Classical Heisenberg spins on the checkerboard lattice, with J₁, J₂, J₃, J₅ and J₅′

The infinite checkerboard lattice consists of the integer points (x, y) with x + y odd, with metric R² = x² + y². Only symmetries that also keep the grid of points with x and y both even count. Each site has a classical unit vector S in three dimensions, and H = Σ J Sᵢ·Sⱼ, counting each pair once, with couplings labelled by symmetry class.

class | R² | example | pairs per site
1 | 2 | (1,0) to (0,1) | 2
2 | 4 | (−1,0) to (1,0) | 1
3 | 8 | (−1,0) to (1,2) | 2
5 | 16 | (−3,0) to (1,0) | 1
5′ | 16 | (0,1) to (4,1) | 1

Bound the ground-state energy per site, E₀, for (J₁, J₂, J₃, J₅, J₅′) = (4, 2, 4, −2, 1), (6, 1, 3, −2, −1), (−20, 2, 20, 6, 15) and (3, −2, −1, 1, 1).

Decimal bounds are rounded outwards (lower ones down, upper ones up). Gaps come from the printed bounds.

The Luttinger–Tisza method relaxes |S| = 1 on every site to ⟨|S|²⟩ = 1 on average. The energy is then a quadratic form in Fourier modes, so E₀ ≥ min λ(k), where λ is the lowest eigenvalue of Λ = ½ Σ J e^(ik·r), summed over the separations r from one sublattice to another. Here k·r = ux + vy, and the sublattices are those of (0,1) and (1,0). The nonzero upper entries are
Λ₁₁ = J₂ cos 2v + 2J₃ cos 2u cos 2v + J₅ cos 4v + J₅′ cos 4u
Λ₁₂ = 2J₁ cos u cos v
Λ₂₂ = J₂ cos 2u + 2J₃ cos 2u cos 2v + J₅ cos 4u + J₅′ cos 4v

Symmetric points of the zone, with some exact eigenvalues, are:
k₁ = (0°, 0°): J₂ + 2J₃ + J₅ + J₅′ − 2J₁, 2J₁ + J₂ + 2J₃ + J₅ + J₅′
k₂ = (90°, 0°): J₅ + J₅′ − J₂ − 2J₃, J₂ − 2J₃ + J₅ + J₅′
k₃ = (90°, 90°): 2J₃ + J₅ + J₅′ − J₂ (×2)

For (4, 2, 4, −2, 1), in terms of each class's mean C = ⟨Sᵢ·Sⱼ⟩, the energy per site is E = 8C₁ + 2C₂ + 8C₃ − 2C₅ + C₅′ ≥ −21. A squared sum of the spins a, b, c, … of a cluster is never negative, and averaging it over the cluster's symmetry images constrains these means. Brackets give the classes of its pairs. Elaborate squares can do better than simple ones, but are listed only where they match the best bound from λ.
On the right triangle a (0,−1), b (−2,1), c (2,1) [ab, ac in class 3; bc in 5′], ⟨|2a + b + c|²⟩ = 6 + 8C₃ + 2C₅′, so L₁ = 3 + 4C₃ + C₅′ ≥ 0.
On the square a (0,−1), b (−1,0), c (1,0), d (0,1) [ab, ac, bd, cd in 1; ad, bc in 2], ⟨|a + b + c + d|²⟩ = 4 + 8C₁ + 4C₂, so L₂ = 1 + 2C₁ + C₂ ≥ 0.
On a (0,−1), b (−1,0), c (3,0), d (0,1), e (1,2) [ab, bd, de in 1; ad in 2; be, ce in 3; ac, ae, cd in a further class 4, with R² = 10; bc in 5], ⟨|a + 3b − c + d + 2e|²⟩ = 16 + 16C₁ + 2C₂ + 8C₃ − 6C₅, so L₃ = 8 + 8C₁ + C₂ + 4C₃ − 3C₅ ≥ 0. So E + 11 = L₁ + (4/3)L₂ + (2/3)L₃ + (4/3)(1 + C₃) ≥ 0.
In floating point, λ = 1, −11, 5 at the symmetric points. The least found is −11, at k₂.
Coplanar spins at azimuth k·r + φ on the site at r (one φ for each sublattice), with k = (79.4°, 0°), φ = (0°, 180°), all at polar angle 90° (as whenever none is given), have C = (−0.18395, 0.03384, −0.93232, 0.86923, 0.86923) and E ≤ −9.7317. Collinear spins with periods (4,0), (0,4), pointing along [0,1,0] at (1,0), (0,1), (2,1), (1,2); [0,−1,0] at (3,0), (0,3), (3,2), (2,3), have C = (0, −1, −1, 1, 1) and E = −11. So E₀ = −11. Relative to the size of the upper bound, the gaps were 91% (bonds) and 0 (squares). The lower bound used only ⟨|S|²⟩ = 1, so it holds for every mode. The uniform mode has eigenvalue 17, so at magnetization M, E ≥ −11 + 28M², and a field h ≥ 56, which adds −hM, saturates the spins.

For (6, 1, 3, −2, −1), E = 12C₁ + C₂ + 6C₃ − 2C₅ − C₅′ ≥ −22.
On (0,−1), (1,0), (2,1) [ab, bc in 1; ac in 3], L₄ = ⟨|a + b + c|²⟩ = 3 + 4C₁ + 2C₃ ≥ 0. So E + 23/2 = (1/3)L₂ + (2/3)L₃ + (3/2)L₄ + (1/3)(1 + C₃) + (1 − C₅′) ≥ 0.
Here λ = −8, −10, 2 at the symmetric points. The least found is −10.5705, at k = (76.5°, 0°). A grid of N steps along each reciprocal period misses at most B(2π/N)²/8, where B sums bounds on Λ's second derivatives in those phases. With B = 36, the grids N = 8, 64, 8192 (refined only where needed, in interval arithmetic) have the least λ = −10.2020, −10.5689, −10.5705, and so prove E₀ ≥ −13.0, −10.613, −10.5706. The eigenvector there would need |S|² = (0.74, 1.26) on the sublattices.
Coplanar spins with k = (75.2°, 0°), φ = (0°, 180°) have C = (−0.25545, 0.06525, −0.86949, 0.75602, 0.75602) and E ≤ −10.4851. So −10.5706 ≤ E₀ ≤ −10.4851. The gaps were 110% (bonds), 9.7% (squares) and 0.82% (Luttinger–Tisza).

For (−20, 2, 20, 6, 15), E = −40C₁ + 2C₂ + 40C₃ + 6C₅ + 15C₅′ ≥ −103.
On (−1,0), (1,0), (3,0) [ab, bc in 2; ac in 5], L₅ = ⟨|a − b + c|²⟩ = 3 − 4C₂ + 2C₅ ≥ 0.
On the sites of L₂, ⟨|b + c − a − d|²⟩ = 4 − 8C₁ + 4C₂, so L₆ = 1 − 2C₁ + C₂ ≥ 0.
On the sites of L₄, L₇ = ⟨|a − b + c|²⟩ = 3 − 4C₁ + 2C₃ ≥ 0.
On the square a (1,−2), b (−1,0), c (3,0), d (1,2) [ab, ac, bd, cd in 3; bc in 5; ad in 5′], ⟨|a + b + c + d|²⟩ = 4 + 8C₃ + 2C₅ + 2C₅′, so L₈ = 2 + 4C₃ + C₅ + C₅′ ≥ 0. So E + 299/6 = (1/6)L₅ + (8/3)L₆ + (26/3)L₇ + (17/3)L₈ + (28/3)(1 + C₅′) ≥ 0.
Here λ = 23, −21, 59 at the symmetric points. The least found is −41.9878, at k = (41.8°, 41.8°). With B = 220, the grids N = 8, 64, 8192 have the least λ = −41, −41.9765, −41.9878, and so prove E₀ ≥ −58.0, −42.25, −41.9879.
Coplanar spins with k = (41.8°, 41.8°), φ = (0°, 0°) have C = (0.555734, 0.111469, 0.012425, −0.975149, −0.975149) and E ≤ −41.9875. So −41.9879 ≤ E₀ ≤ −41.9875. The gaps were 145% (bonds), 19% (squares) and 0.00095% (Luttinger–Tisza, at the level of rounding).

For (3, −2, −1, 1, 1), E = 6C₁ − 2C₂ − 2C₃ + C₅ + C₅′ ≥ −12.
On the sites of L₅, ⟨|a − 2b + c|²⟩ = 6 − 8C₂ + 2C₅, so L₉ = 3 − 4C₂ + C₅ ≥ 0.
On a (1,0), b (−2,1), c (2,1), d (0,3) [ac in 1; bd, cd in 3; ab, ad in 4; bc in 5′], ⟨|a + b + c − d|²⟩ = 4 + 2C₁ − 4C₃ + 2C₅′, so L₁₀ = 2 + C₁ − 2C₃ + C₅′ ≥ 0. So E + 8 = 2L₂ + L₉ + L₁₀ + (1 + C₁) ≥ 0.
Here λ = −8, 2, 2 at the symmetric points. The least found is −8, at k₁.
Collinear spins with k = (0°, 0°), φ = (0°, 180°) have C = (−1, 1, 1, 1, 1) and E = −8. So E₀ = −8. The gaps were 50% (bonds) and 0 (squares).